The lowest σ level of BeLi⁶⁺ at R = 0.19, by local energies

In atomic units and in the 3D continuum, one electron has h = −∇²/2 − 4/r₁ − 3/r₂, with the two centres fixed 0.19 apart. Bound its lowest energy E.

Final and intermediate bounds are rounded outwards (lower ones down, upper ones up), with their coefficients and those of P rounded in the safe direction. Gaps come from the printed bounds.

1. The united atom. Giving the centres 4/7 and 3/7 of the kinetic energy makes h an average of two atoms of charge 7: E ≥ −7²/2 = −24.5.

2. Separation. Put ξ = (r₁ + r₂)/0.19, η = (r₂ − r₁)/0.19, x = (1 − η)/2 and ψ = (ξ + c)^σ·e^(βη − pξ)P(x), with σ = 1.33/(2p) − 1. Then hψ/ψ + 2p²/0.19² = (GP/P − f)/(2r₁r₂), where y = 1/(ξ + c),
f = σ[2pc + σ + 1 − 2(p(c² − 1) + cσ)y + (σ − 1)(c² − 1)y²] and GP = x(1 − x)(4(p² − β²)P + 4βP′ − P″) + (1 − 2x)((2β − 0.19)P − P′).
By Barta's inequality, P > 0 and GP ≥ P·max f prove that h is at least −2p²/R², with R the distance between the centres. P comes from the power series, and a polynomial is nonnegative on [0, 1] if its coefficients' running sums are.
At p = 0.613, σ = 1.33/1.226 − 1 ≈ 0.084829, and c = 0.95 gives f ≤ 0.1909 − 0.0035y + 0.0076y² ≤ 0.1912 for 0 < y ≤ 1/1.95.
With β = 0.1, P = 1 − 0.19x + 0.25x² has GP − 0.1912P = 0.0088 + 0.021504x − 0.00656044x² + 0.43875344x³ − 0.365769x⁴, with running sums 0.0088, 0.030304, 0.02374356, 0.462497, 0.096728.
So E ≥ −2·0.613²/0.19² ≥ −20.8183.
At p = 0.6024, σ = 1.33/1.2048 − 1 ≈ 0.10392, and c = 0.94 gives f ≤ 0.23241 − 0.00572y + 0.01084y² ≤ 0.23241 for 0 < y ≤ 1/1.94.
With β = 0.1, P = 1 − 0.2225x + 0.2267x² − 0.0157x³ + 0.0153x⁴ has GP − 0.23241P = 0.00009 + 0.000229265x + 0.0002782866x² − 0.000377029432x³ + 0.004073094104x⁴ + 0.01897183424x⁵ − 0.021596608512x⁶, with running sums 0.00009, 0.000319265, 0.0005975516, 0.000220522168, 0.004293616272, 0.023265450512, 0.001668842.
So E ≥ −2·0.6024²/0.19² ≥ −20.1045.

3. A trial state. Take e^(−0.57ξ)Y with Y = 1 + 0.1η + 0.07η². The volume element is (ξ² − η²)dξ dη. So for charges Z₁ and Z₂ and a decay rate w in ξ, ⟨h⟩ = 2⟨w²(ξ² − 1) + (1 − η²)Y′²/Y² − R(Z₁ + Z₂)ξ − R(Z₁ − Z₂)η⟩/(R²⟨ξ² − η²⟩), with separate averages over ξ and η. The weight e^(−1.14ξ) on ξ > 1 gives ⟨ξ⟩ = 107/57 and ⟨ξ²⟩ = 13949/3249. Also
Y² = 1 + 0.2η + 0.15η² + 0.014η³ + 0.0049η⁴ and (1 − η²)Y′² = 0.01 + 0.028η + 0.0096η² − 0.028η³ − 0.0196η⁴.
The weight Y² has mean 1.05098 on |η| < 1, and gives ⟨η⟩ ≈ 0.06609704, ⟨η²⟩ ≈ 0.3463751 and ⟨(1 − η²)Y′²/Y²⟩ = 464/52549. So
⟨h⟩ ≈ 2(0.57²·3.293321 + 0.008829854 − 1.33·1.877193 − 0.19·0.06609704)/(0.19²(4.293321 − 0.3463751)), and ⟨h⟩ ≤ −20.0778.

Result: −20.1045 ≤ E ≤ −20.0778. Relative to the trial state's total binding, 20.0778, the gaps are 22.0% (united atom), 3.7% (P of degree 2) and 0.13% (P of degree 4). Numerical separation gives −20.0824 (uncertified), 0.0221 above the lower bound and 0.0046 below the upper. At p = 0.6024, the best functions of ξ and η would have max f ≈ 0.231881 and min GP/P ≈ 0.233441 (uncertified), where the proof has 0.23241 for both.
With the centres' own energy 12/0.19, the total lies between 43.0533 and 43.0801, at least 51.0533 above the separated limit −8.

Second case. One electron has h = −∇²/2 − 4/r₁ − 3/r₂, with the two centres fixed 0.33 apart.

1. The united atom. As in the last case.

2. Separation. Put ξ = (r₁ + r₂)/0.33, η = (r₂ − r₁)/0.33, x = (1 − η)/2 and ψ = (ξ + c)^σ·e^(βη − pξ)P(x), with σ = 2.31/(2p) − 1. Then hψ/ψ + 2p²/0.33² = (GP/P − f)/(2r₁r₂), where y = 1/(ξ + c),
f = σ[2pc + σ + 1 − 2(p(c² − 1) + cσ)y + (σ − 1)(c² − 1)y²] and GP = x(1 − x)(4(p² − β²)P + 4βP′ − P″) + (1 − 2x)((2β − 0.33)P − P′).
At p = 1.02, σ = 2.31/2.04 − 1 ≈ 0.13235, and c = 0.9 gives f ≤ 0.393 + 0.020y + 0.022y² ≤ 0.410 for 0 < y ≤ 1/1.9.
With β = 0.3, P = 1 − 0.2x + 0.6x² has GP − 0.410P = 0.06 + 0.2496x + 0.74208x² + 1.27728x³ − 2.28096x⁴, with running sums 0.06, 0.3096, 1.05168, 2.32896, 0.048.
So E ≥ −2·1.02²/0.33² = −2312/121 ≥ −19.1075.
At p = 0.99, σ = 2.31/1.98 − 1 ≈ 0.16667, and c = 0.9 gives f ≤ 0.492 + 0.013y + 0.027y² ≤ 0.507 for 0 < y ≤ 1/1.9.
With β = 0.3, P = 1 − 0.24x + 0.57x² + 0.07x³ has GP − 0.507P = 0.003 + 0.02928x + 0.025614x² + 2.283534x³ − 2.07x⁴ − 0.249228x⁵, with running sums 0.003, 0.03228, 0.057894, 2.341428, 0.271428, 0.0222.
So E ≥ −2·0.99²/0.33² = −18.
At p = 0.969, σ = 2.31/1.938 − 1 ≈ 0.19195, and c = 0.92 gives f ≤ 0.5711 − 0.0106y + 0.0239y² ≤ 0.5721 for 0 < y ≤ 1/1.92.
With β = 0.2, P = 1 − 0.503x + 0.575x² − 0.095x³ + 0.097x⁴ has GP − 0.5721P = 0.0009 + 0.0000003x + 0.004558968x² + 0.003519332x³ + 0.03378082x⁴ + 0.366422048x⁵ − 0.348796868x⁶, with running sums 0.0009, 0.0009003, 0.005459268, 0.0089786, 0.04275942, 0.409181468, 0.0603846.
So E ≥ −2·0.969²/0.33² ≥ −17.2445.
At p = 0.9652, σ = 2.31/1.9304 − 1 ≈ 0.19664, and c = 0.92 gives f ≤ 0.58455 − 0.01284y + 0.02427y² ≤ 0.58455 for 0 < y ≤ 1/1.92.
With β = 0.2, P = 1 − 0.5146x + 0.5626x² − 0.1036x³ + 0.089x⁴ − 0.0038x⁵ + 0.0073x⁶ has GP − 0.58455P = 0.00005 − 0.00004841x + 0.000661845264x² + 0.000317029152x³ + 0.001183950608x⁴ − 0.000407564784x⁵ + 0.022649766952x⁶ + 0.003525530176x⁷ − 0.026035042368x⁸, with running sums 0.00005, 0.00000159, 0.000663435264, 0.000980464416, 0.002164415024, 0.00175685024, 0.024406617192, 0.027932147368, 0.001897105.
So E ≥ −2·0.9652²/0.33² ≥ −17.1095.

3. A trial state. Take e^(−0.9ξ)Y with Y = 1 + 0.2η + 0.2η². The weight e^(−1.8ξ) on ξ > 1 gives ⟨ξ⟩ = 14/9 and ⟨ξ²⟩ = 221/81. Also
Y² = 1 + 0.4η + 0.44η² + 0.08η³ + 0.04η⁴ and (1 − η²)Y′² = 0.04 + 0.16η + 0.12η² − 0.16η³ − 0.16η⁴.
The weight Y² has mean 433/375 on |η| < 1, and gives ⟨η⟩ = 56/433, ⟨η²⟩ = 1121/3031 and ⟨(1 − η²)Y′²/Y²⟩ = 18/433. So
⟨h⟩ ≈ 2(0.9²·1.728395 + 0.04157044 − 2.31·1.555556 − 0.33·0.1293303)/(0.33²(2.728395 − 0.3698449)), and ⟨h⟩ ≤ −17.0876.

Result: −17.1095 ≤ E ≤ −17.0876. Relative to the trial state's total binding, 17.0876, the gaps are 43.4% (united atom), 11.8% (P of degree 2), 5.3% (P of degree 3), 0.92% (P of degree 4) and 0.13% (P of degree 6). Numerical separation gives −17.0932 (uncertified). At p = 0.9652, the best functions of ξ and η would have max f ≈ 0.583556 and min GP/P ≈ 0.585655 (uncertified), where the proof has 0.58455 for both.
With the centres' own energy 12/0.33, the total lies between 19.2541 and 19.2761, at least 27.2541 above the separated limit −8.